Five strictly correlated electrons in a super-Gaussian dot with a dome-shaped core

In the continuous plane, five electrons have a density ρ that is the sum of a part ∝ (1 − r²/4) for r < 2, holding 1, and a part ∝ exp(−r³/8), holding 4. Pairs at distance d repel with w = 1/√(d² + 1). V is the least mean repulsion of any plan, a joint distribution of the 5 positions with density ρ.

Bounds on V are rounded outwards (lower ones down, upper ones up), and percentages come from the printed numbers unless stated otherwise.

A first bound uses only ∫r²ρ ≈ 1·(4/3) + 4·2.64 ≈ 11.9. As Σ_{i<j} d² = 5Σ|r_i|² − |Σr_i|², the mean d² of the 10 pairs is at most (1/2)·11.9 = 5.95, and since w is falling and convex in d², V is at least 10 times w at that d²: V ≥ 3.79.

Upper bounds. The mean number N(r) within r is 1, 2, … at r = 0.806, 1.18, 1.52, 1.94. Cut ρ into 2000 thin annuli of equal weight, deal them into 400 equally likely configurations, optimize each one's angles and rotate it at random. Placing electrons at N(r) = t, 1 + t, 2 + t, … for 0 < t < 1 gives V ≤ 4.30382, the zigzag t, 2 − t, 2 + t, 4 − t, 4 + t gives 4.28098, and annealing the deal gives 4.27775 (4 s).

Lower bounds. Suppose w ≥ g = u(r) + u(r′) + Σ_{l≤L} K_l(r, r′) cos lθ at all radii and mutual angles θ, where each kernel K_l is positive semidefinite. Summed over all pairs and self-pairs, its term is a sum of squared multipole moments, which average at least those of ρ (zero for l > 0). So V ≥ 4∫ρu + ½∬ρρK₀ − ½Σ∫ρK_l(r, r). A semidefinite program finds g in 18 radial splines, and interval arithmetic checks it everywhere, lowering it slightly where needed. Gaps to the best plan are relative to its repulsion:
L | unknowns | V ≥ | gap | time | g at r = r′ = 1.4
0 | 171 | 3.58563 | 16% | 6 s | 0.336
1 | 342 | 4.18489 | 2.2% | 9 s | 0.444 + 0.130 cos θ
2 | 513 | 4.27125 | 0.15% | 8 s | 0.485 + 0.182 cos θ + 0.034 cos 2θ
3 | 684 | 4.27484 | 0.068% | 12 s | 0.496 + 0.199 cos θ + 0.045 cos 2θ + 0.006 cos 3θ
4 | 855 | 4.27493 | 0.066% | 17 s | 0.496 + 0.200 cos θ + 0.045 cos 2θ + 0.006 cos 3θ
Terms of g under 0.0005 in size are left out.

So 4.27493 ≤ V ≤ 4.27775. What follows is uncertified. In the best plan, multipole fluctuations account for 3% of the unrounded gap (l = 0), 29% (l = 1), 8% (l = 3) and 5% (l = 4). The rest is any other l, w − g on the plan's pairs, and discretization.

The bound's derivative approximates the Kantorovich potential v = δV/δρ; a trap −v would balance the repulsion. The last three columns are averages over the best plan, for an electron at r and for the count within r:
r | N(r) | ρ | v − v(2.6) | outward force | distance to nearest neighbour | count's variance
0.35 | 0.20 | 0.50 | 1.04 | 0.20 | 1.5 | 0.16
0.62 | 0.60 | 0.49 | 0.971 | 0.35 | 1.4 | 0.24
0.84 | 1.08 | 0.46 | 0.881 | 0.47 | 1.4 | 0.07
1 | 1.49 | 0.43 | 0.802 | 0.54 | 1.4 | 0.25
1.2 | 2.06 | 0.39 | 0.695 | 0.56 | 1.4 | 0.31
1.4 | 2.64 | 0.33 | 0.583 | 0.55 | 1.6 | 0.38
1.5 | 2.93 | 0.30 | 0.528 | 0.55 | 1.6 | 0.29
1.7 | 3.47 | 0.23 | 0.419 | 0.53 | 1.6 | 0.28
1.9 | 3.92 | 0.17 | 0.314 | 0.50 | 1.7 | 0.27
2.2 | 4.39 | 0.093 | 0.170 | 0.46 | 1.9 | 0.24
2.6 | 4.77 | 0.039 | 0 | 0.39 | 2.3 | 0.18

How closely the rounded series for g follow w at r = r′ = 1.4 (rounded and not yet lowered, they can slightly exceed it):
θ | w | L = 1 | L = 2 | L = 4
15° | 0.939 | 0.570 | 0.690 | 0.732
30° | 0.810 | 0.557 | 0.660 | 0.692
45° | 0.682 | 0.536 | 0.614 | 0.633
60° | 0.581 | 0.509 | 0.559 | 0.568
75° | 0.506 | 0.478 | 0.503 | 0.505
90° | 0.451 | 0.444 | 0.451 | 0.451
105° | 0.410 | 0.410 | 0.408 | 0.410
120° | 0.381 | 0.379 | 0.377 | 0.380
150° | 0.347 | 0.331 | 0.344 | 0.345
180° | 0.336 | 0.314 | 0.337 | 0.335

Each program's dual is a relaxed pair distribution. In any plan 5 + 2⟨Σ_{i<j} cos lθ⟩ is a mean square, but these distributions need to keep it nonnegative only for l ≤ L:
l | L = 1 | L = 2 | L = 4 | plan
1 | 0.2 | 0.3 | 0.4 | 0.4
2 | −11 | 0.4 | 0.6 | 0.4
3 | 17 | −6 | 0.6 | 0.6
4 | 13 | 20 | 12 | 9
5 | −8 | 2.6 | 3 | 9
6 | 5 | 6 | 9 | 4

Some of the plan's configurations, as radii and angles from the outermost, with their repulsion before rounding:
1.9 at 0°, 1.7 at 97°, 1.5 at 269°, 1.3 at 183°, 0.25 at 21°: repulsion 4.34
2.2 at 0°, 1.8 at 107°, 1.4 at 272°, 1.1 at 189°, 0.44 at 34°: repulsion 4.30
2.3 at 0°, 1.9 at 118°, 1.2 at 201°, 0.99 at 284°, 0.56 at 54°: repulsion 4.29
2.5 at 0°, 1.8 at 126°, 1.2 at 207°, 0.93 at 290°, 0.67 at 56°: repulsion 4.27
2.8 at 0°, 1.5 at 135°, 1.4 at 219°, 0.82 at 299°, 0.76 at 58°: repulsion 4.22